The P–H midpoint density in HPN from energy bounds alone

HPN lies in the yz plane, with z pointing from P to N and H on the +y side. It has P–H = 1.46 Å, P–N = 1.57 Å and ∠HPN = 100°. Ĥ is the Coulomb Hamiltonian of 9 electrons (14 more are frozen) in 8 orbitals: 7a′² 8a′² 9a′² 2a″² 10a′¹ of Hartree–Fock (ROHF) in cc-pVDZ, and the 3 virtual combinations closest to the STO-3G space. Its rounded integrals define a finite-basis problem, not the continuum one. Energies are in mEh, with totals counted from E(ROHF) = −395.684 Eh. The spin-averaged Fock levels are 7a′ −733 (51% on P), 8a′ −526 (50% on N), 9a′ −451 (69% on P), 2a″ −430 (57% on N), 10a′ −174 (93% on N), 3a″ 145 (57% on P), 11a′ 400 (59% on P) and 12a′ 542 (61% on P). Percentages are uncertified weights of orbitals on atoms and, below, of vectors in excitations i → a of the ROHF determinant (only the largest are listed).

ψ is the lowest of 1204 ²A′ states (in Cs), and A is the P–H midpoint density, the density of all electrons halfway between those nuclei (in a₀⁻³). Operators are projected on these states. Enclose ⟨A⟩ in ψ from the concavity of the lowest energy of Ĥ + λA, using a sharp floor under the second level and these trial states, found anew at each λ in fixed orbitals: Ritz vectors in the Hartree–Fock determinant's Krylov spaces. Bounds are rounded outwards. Widths are taken from the printed bounds; other table entries, intermediate steps and diagnostics use unrounded values.

As exceptions, the worked example's bounds on ⟨A⟩, its δ, each λ* and ratios quoted in the text come from the printed numbers. The Ritz bound U is rounded up, and Temple's L down.

Shell by shell, ROHF gives 0.01576 (frozen electrons) + 2×0.04315 (7a′) + 2×0.01917 (8a′) + 2×0.00365 (9a′) + 0.00126 (10a′) ≈ 0.1490. A's spectrum lies between A₋ = 0.015 and A₊ = 0.23. With ψ as a trial state, the lowest ²A′ level of Ĥ + λ(A − 0.149) obeys E₀(λ) ≤ E₀(0) + λ(⟨A⟩ − 0.149). So ⟨A⟩ is enclosed by a Ritz bound U ≥ E₀(0) and Temple's L = E − σ²/(β − E) ≤ E₀(±λ), where E and σ are a trial state's mean energy and spread. β is the second level (at λ = 0, 54% 9a′ → 10a′) rounded down, and is proved by an untimed Cholesky factorization after lifting the lowest state. λ is in mEh per a₀⁻³.

Krylov 8 (8 functions) has U = −83.20. At λ = 500, L = −85.975 − 19.691²/(33 + 85.975) ≈ −89.24, so ⟨A⟩ ≥ 0.149 + (−89.24 + 83.20)/500 ≈ 0.136. At λ = −500, L = −83.550 − 16.202²/(30 + 83.550) ≈ −85.87, so ⟨A⟩ ≤ 0.149 + (−83.20 + 85.87)/500 ≈ 0.155.
λ | E | σ | β | L | ⟨A⟩
−2000 | −101.38 | 14.3 | 7 | −103.27 | ≤ 0.160
−1000 | −86.81 | 15.4 | 25 | −88.94 | ≤ 0.155
−500 | −83.55 | 16.2 | 30 | −85.87 | ≤ 0.155
−200 | −82.98 | 16.9 | 32 | −85.48 | ≤ 0.161
−100 | −83.03 | 17.2 | 33 | −85.59 | ≤ 0.173
0 | −83.21 | 17.5 | 33 | −85.86 | –
100 | −83.51 | 17.9 | 33 | −86.26 | ≥ 0.118
200 | −83.93 | 18.3 | 33 | −86.79 | ≥ 0.131
500 | −85.97 | 19.7 | 33 | −89.24 | ≥ 0.136
1000 | −92.04 | 23.0 | 29 | −96.43 | ≥ 0.135
2000 | −114.90 | 34.5 | 13 | −124.22 | ≥ 0.128

Summed over excited states, the uncertified curvature −E₀″(0) is χ = 2×0.0186²/792 (16% 9a′ 2a″ → 3a″ 11a′) + 2×0.0242²/796 (15% 7a′ 9a′ → 3a″²) + 2×0.0175²/804 (13% 7a′ 2a″ → 10a′ 3a″) + 2×0.0232²/810 (22% 9a′ 2a″ → 3a″ 11a′) + … ≈ 1.25×10⁻⁵. If the uncertainty δ = U − L(0) = 2.66 and χ stayed constant, ±λ would give a width of 2δ/λ + χλ, which is least, 0.016, at λ* = √(5.32/(1.25×10⁻⁵)) ≈ 650. Of the actual 0.019, rounding aside, about 57% comes from the errors of L, 36% from curvature and the rest from the error of U. Upper bounds E cannot replace L: doing so at λ = ±10 would claim [0.146577, 0.146701], and miss the true 0.146541.

For each trial space, trying round λ in a range set by λ*, the excitation gap and A's spread, and with the width in units of 0.00242, the distance from ROHF's 0.14896 to the uncertified true 0.14654:
trial | dimension | ms each | δ | λ* | best λ tried | lower | upper | width
ROHF | 1 | <0.1 | 2800 | 21000 | ±1000 | A₋ | A₊ | 89
Krylov 2 | 2 | 3 | 180 | 5400 | ±2000 | A₋ | A₊ | 89
Krylov 4 | 4 | 6 | 26 | 2000 | ±2000 | 0.111 | 0.170 | 24
Krylov 6 | 6 | 9 | 9.0 | 1200 | ±1000 | 0.127 | 0.160 | 14
Krylov 8 | 8 | 11 | 2.7 | 650 | ±500 | 0.136 | 0.155 | 7.9
Krylov 12 | 12 | 16 | 0.096 | 120 | ±100 | 0.1449 | 0.1482 | 1.4
Krylov 16 | 16 | 22 | 0.020 | 57 | ±50 | 0.1458 | 0.1473 | 0.62
Krylov 24 | 24 | 32 | 5.8×10⁻⁵ | 3.0 | ±2 | 0.146499 | 0.146582 | 0.034

From Krylov 8 to Krylov 24, δ shrinks 47000-fold and the width 230-fold. The ROHF value, 0.1489582, is first excluded by Krylov 12, and Krylov 24 proves that correlation in this space lowers ⟨A⟩ by 0.002376 to 0.002460 a₀⁻³. Of the uncertified shift, −0.00242, changes of occupation (chiefly 8a′ −0.031, 9a′ −0.037, 2a″ −0.091, 3a″ +0.097 and 11a′ +0.033) supply −0.00012. The other −0.00230 is off-diagonal, A_pq times the density matrix, with its largest terms from 7a′–12a′ (2×0.0176×0.0234 ≈ 0.00082), 8a′–12a′ (2×0.0117×(−0.0240) ≈ −0.00056) and 10a′–11a′ (2×0.00639×(−0.0435) ≈ −0.00056).

Varying ∠HPN, with new orbitals but λ kept near its best value above, Krylov 24 gives:
∠HPN | ROHF value | β − U | δ | λ | lower | upper
90° | 0.1476 | 125 | 5.7×10⁻⁶ | ±2 | 0.145063 | 0.145096
100° | 0.149 | 117 | 5.8×10⁻⁵ | ±2 | 0.146499 | 0.146582
120° | 0.1502 | 113 | 0.00024 | ±5 | 0.14761 | 0.14778
140° | 0.1499 | 121 | 0.00019 | ±5 | 0.14706 | 0.14721
160° | 0.1495 | 143 | 2.2×10⁻⁵ | ±2 | 0.146699 | 0.146747

So ⟨A⟩ is higher at 120° than at any other value shown.